Lowest energy at 4 flux quanta per cell in a hexagonal lattice with plane group p3

A spinless charge in the infinite plane has H = (−i∇ − A)² + V, with

V = 0.05 C₁ − 0.05 C₂ − 0.05 C₃
C₁ = cos x + cos y + cos(x − y)
C₂ = sin x − sin y − sin(x − y)
C₃ = sin(2x − y) − sin(x − 2y) − sin(x + y)

The coordinates are the phases bᵢ·r of the cell's reciprocal basis, so ∇² = ∂x² + ∂x∂y + ∂y², with energies in units of ħ²b₁²/2m. Reciprocal vectors G = (h, j) have integer entries, and |G|² = h² + hj + j². Lengths are in units of 1/b₁. The field B = curl A is uniform, and B times the cell's area is 2π × 4. Bound the bottom E₀ of the spectrum.

Bounds are rounded outwards (lower ones down, upper ones up) unless marked ≈, and the factors exp(−X/2) and √(1 − exp(−X)) below are rounded up. Percentages come from the printed numbers.

The cell's area is 4π²/√0.75, so B ≈ 0.5513289, and without V the Landau levels are (2n + 1)B. Term by term V ≥ −(0.05×3 + 0.05×3 + 0.05×3) = −0.45, and subdividing the cell proves V ≥ v = −0.205. Hence E₀ ≥ B + v ≥ 0.3463. By the diamagnetic inequality, E₀ is also at least its value with no field, which plane waves put above −0.0092. To mix the two, let K = (−i∇ − A)² ≥ B and write H = 0.9K + (0.1K + V). The bracket is at least the bottom of −0.1∇² + V, which plane waves put above −0.0820. So E₀ ≥ 0.9B − 0.0820 ≥ 0.4141, better than either.

Let P project on the lowest Landau level. It turns a wave exp(iG·r) into exp(−X/2) times a unitary, with X = |G|²/2B. These are the waves of V and V²:

wave | G² | sum of coefficients' sizes ≤ | X | exp(−X/2) ≤
C₁ | 1 | 3 | 0.907 | 0.636
C₂ | 1 | 3 | 0.907 | 0.636
C₃ | 3 | 3 | 2.72 | 0.257
C₄ = cos(2x − y) + cos(x − 2y) + cos(x + y) | 3 | 3 | 2.72 | 0.257
C₆ = sin 2x − sin 2y − sin(2x − 2y) | 4 | 3 | 3.628 | 0.164
C₇ = cos(3x − y) + cos(2x − 3y) + cos(x + 2y) | 7 | 3 | 6.35 | 0.042
C₈ = sin(3x − y) − sin(2x − 3y) − sin(x + 2y) | 7 | 3 | 6.35 | 0.042
C₉ = cos(3x − 2y) + cos(2x + y) + cos(x − 3y) | 7 | 3 | 6.35 | 0.042
C₁₀ = sin(3x − 2y) − sin(2x + y) − sin(x − 3y) | 7 | 3 | 6.35 | 0.042
C₁₁ = cos 3x + cos 3y + cos(3x − 3y) | 9 | 3 | 8.16 | 0.017
C₁₂ = cos(4x − 2y) + cos(2x − 4y) + cos(2x + 2y) | 12 | 3 | 10.9 | 0.005

So ‖PVP‖ ≤ 0.15×0.636 + 0.15×0.636 + 0.15×0.257 = 0.22935. Each wave leaks out of the level with amplitude √(1 − exp(−X)), so the squared coupling to higher levels is at most (0.15×0.773 + 0.15×0.773 + 0.15×0.967)² ≤ 0.1421. It's also at most ‖PV²P‖, and
V² = 0.01125 + 0.005 C₂ + 0.0025 C₄ − 0.0025 C₆ − 0.0025 C₇ − 0.0025 C₈ + 0.0025 C₉ − 0.0025 C₁₀ + 0.0025 C₁₁ − 0.00125 C₁₂
makes that at most 0.01125 + 0.015×0.636 + 0.0075×0.257 + 0.0075×0.164 + 0.0075×0.042 + 0.0075×0.042 + 0.0075×0.042 + 0.0075×0.042 + 0.0075×0.017 + 0.00375×0.005 ≤ 0.0254. The two blocks of H are at least B − 0.22935 ≥ 0.32197 and 3B + v ≥ 1.44898. The 2×2 matrix with that diagonal and squared coupling 0.0254 gives E₀ ≥ 0.2998, which is no improvement. From above, the level's Gaussian state damps each wave by exp(−X). Centred at (2/3, 4/3)π, where C₁ ≈ −1.50, C₂ ≈ 2.60 and C₃ ≈ 0, it gives E₀ ≤ 0.4686.

The unitaries for (1, 0) and (0, 1) commute up to exp(±2πi × 1/4), so they reduce to 4×4 clock and shift matrices, times phases exp(iθ₁) and exp(iθ₂). Now let P keep N levels. At each θ, Ritz's method gives an upper bound. Any E < (2N + 1)B + v is a lower one if no eigenvalue falls below it on subtracting [PV²P − (PVP)²]/[(2N + 1)B + v − E] (Schur). The best state's energy is stationary in θ, so a grid of half-spacing δ misses it by at most ½Σ|V(G)|(|h| + |j|)²δ² ≈ 0.762δ², an allowance that the lower bounds include.

N | (2N + 1)B + v | E₀ ≥ | E₀ ≤ | width/(B − E₀) | allowance for θ | time
1 | 1.45 | 0.4548 | 0.4643 | 10% | 0.00016 | 1.4 s
2 | 2.55 | 0.4579 | 0.4600 | 2.3% | 1.8×10⁻⁵ | 1.9 s
4 | 4.76 | 0.45848 | 0.45880 | 0.34% | 1.8×10⁻⁵ | 2.5 s
8 | 9.17 | 0.458543 | 0.458566 | 0.025% | 1.8×10⁻⁵ | 4.4 s

So 0.458543 ≤ E₀ ≤ 0.458566, and the lattice lowers the energy by between 0.092762 and 0.092786. The lowest level's upper bound alone finds 94% of the proved 0.092762. At other fields:

flux quanta | B | E₀ | B − E₀
0 | 0 | [−0.0092, −0.0091] | [0.0091, 0.0092]
2 | 0.27566 | [0.2194, 0.2196] | [0.0560, 0.0563]
4 | 0.5513289 | [0.458543, 0.458566] | [0.092762, 0.092786]
8 | 1.10266 | [0.9658, 0.9663] | [0.1363, 0.1369]